Lowest level of a polyomino of 14 squares with repulsive, hard and free walls

· A B · ·
· C D E ·
F G H I J
K L M · N

In the union of these 14 unit squares, a particle has the energy ∫|∇ψ|² + ∮αψ², so that ∂ψ/∂n + αψ = 0 on the boundary. Here α = 0 (free, or Neumann) along the right of E; α = ∞ (hard, ψ = 0) along the top of E; and α = 2 on every other wall. Bound the lowest eigenvalue λ, in the continuum. Also bound s = ∫ψ² over the walls with α = 2, for the normalized ground state.

Bounds are rounded outwards (lower ones down, upper ones up). Gaps and the bounds on s come from the printed numbers.

Along a straight run of squares, the energy per unit probability is at least the lowest level of an interval with the same length and end coefficients.

direction | runs | length | α at the ends | level ≥
along x | AB | 2 | 2, 2 | 1.159
along x | CDE | 3 | 0, 2 | 0.202
along x | FGHIJ | 5 | 2, 2 | 0.276
along x | KLM | 3 | 2, 2 | 0.631
along x | N | 1 | 2, 2 | 2.960
along y | ACGL, BDHM | 4 | 2, 2 | 0.399
along y | EI | 2 | 2, ∞ | 1.651
along y | FK, JN | 2 | 2, 2 | 1.159

No square's two runs are cheaper than C's, so slicing gives λ ≥ 0.601.

From above, try a piecewise bilinear ψ with these corner values:

 ·  2  3  2  ·  ·
 ·  6 13  0  0  ·
 3 11 20 15  6  0
 6 17 20 10  3  2
 3  7  8  3  0  1

Summed over A to N, ∫|∇ψ|² = (426 + 534 + 604 + 1276 + 864 + 672 + 306 + 400 + 484 + 100 + 640 + 754 + 904 + 28)/6 = 1332 and ∫ψ² = (1500 + 960 + 5926 + 5806 + 1404 + 3414 + 10548 + 9700 + 2842 + 316 + 2758 + 6460 + 4228 + 94)/36 = 4663/3. The integral of ψ² is 1286/3 where α = 2. So λ ≤ 6568/4663 ≤ 1.409.

Hersch's method gives each shared edge its own number p, and adds p∫ψ² over that edge to the energy on one side and −p∫ψ² on the other, which changes nothing in total. Each square then separates into intervals with these Robin coefficients at their ends (α at walls), and λ is at least the lowest square's level. The table gives each interval's two coefficients and its ground state, with rounded constants and coordinates measured within the square, and adds up the exact levels, each rounded down.

square | x ends: ground state | y ends: ground state | level ≥
A | (2, −0.1): sin(1.01x + 0.47) | (−0.59, 2): sin(0.395(1−y) + 0.19) | 1.011 + 0.155 = 1.166
B | (0.1, 2): sin(1.14(1−x) + 0.52) | (−0.73, 2): sinh(0.366(1−y) + 0.19) | 1.299 − 0.134 = 1.165
C | (2, −0.09): sin(1.01x + 0.47) | (−0.27, 0.59): sin(0.381(1−y) + 0.57) | 1.026 + 0.145 = 1.171
D | (0.09, 0.88): cos(0.884x − 0.10) | (−0.15, 0.73): cos(0.627y + 0.23) | 0.782 + 0.392 = 1.174
E | (−0.88, 0): cosh(1.10(1−x)) | (−0.04, ∞): sin(1.54(1−y)) | −1.209 + 2.386 = 1.177
F | (2, −0.8): sinh(0.536x + 0.27) | (0.22, 2): sin(1.21(1−y) + 0.54) | −0.288 + 1.458 = 1.170
G | (0.8, −0.01): cos(0.783x − 0.80) | (0.31, 0.27): cos(0.743y − 0.40) | 0.613 + 0.552 = 1.165
H | (0.01, 0.58): cos(0.704x − 0.014) | (0.61, 0.15): cos(0.820y − 0.64) | 0.495 + 0.672 = 1.167
I | (−0.58, 1.24): sinh(0.220(1−x) + 0.18) | (2, 0.04): sin(1.10y + 0.50) | −0.049 + 1.216 = 1.167
J | (−1.24, 2): sinh(1.18(1−x) + 0.68) | (1.37, 2): cos(1.60y − 0.71) | −1.396 + 2.568 = 1.172
K | (2, −0.49): sin(0.591x + 0.29) | (2, −0.22): sin(0.907y + 0.43) | 0.349 + 0.822 = 1.171
L | (0.49, 0.07): cos(0.706x − 0.61) | (2, −0.31): sin(0.820y + 0.39) | 0.498 + 0.672 = 1.170
M | (−0.07, 2): sin(1.03(1−x) + 0.47) | (2, −0.61): sin(0.340y + 0.17) | 1.056 + 0.115 = 1.171
N | (2, 2): cos(1.72x − 0.86) | (2, −1.37): sinh(1.33y + 0.80) | 2.960 − 1.776 = 1.184

Hence λ ≥ 1.165, set by B and G. Subdividing tightens this. Each row below uses the optimal p on its grid for the lower bound, and Rayleigh–Ritz with piecewise biquadratic functions for the upper one. Graded parts grow as 1:3:5:… from both ends.

parts per side | numbers p | functions | lower | upper | gap/upper | time
1 | 18 | 74 | 1.170 | 1.247 | 6.2% | 7 ms
2 equal | 92 | 260 | 1.191 | 1.236 | 3.6% | 20 ms
4 graded | 408 | 968 | 1.208 | 1.228 | 1.6% | 40 ms
8 graded | 1712 | 3728 | 1.2166 | 1.2244 | 0.64% | 0.2 s
16 graded | 7008 | 14624 | 1.2201 | 1.2232 | 0.25% | 0.9 s

If α = 2 is changed to β, the old ground state shows that the new level is at most 1.2232 + (β − 2)s.

β | lower | upper | hence
1 | 0.9035 | 0.9078 | s ≤ 0.320
1.8 | 1.1725 | 1.1771 | s ≤ 0.254
2.2 | 1.2601 | 1.2647 | s ≥ 0.184
3 | 1.3861 | 1.3908 | s ≥ 0.162

The best biquadratic trial state has s = 0.218, with 24.6% along the bottom of KLM, 21.5% along the left of AC, 10.8% along the right of M, 10.7% along the bottom of I and 32.4% along the other eight.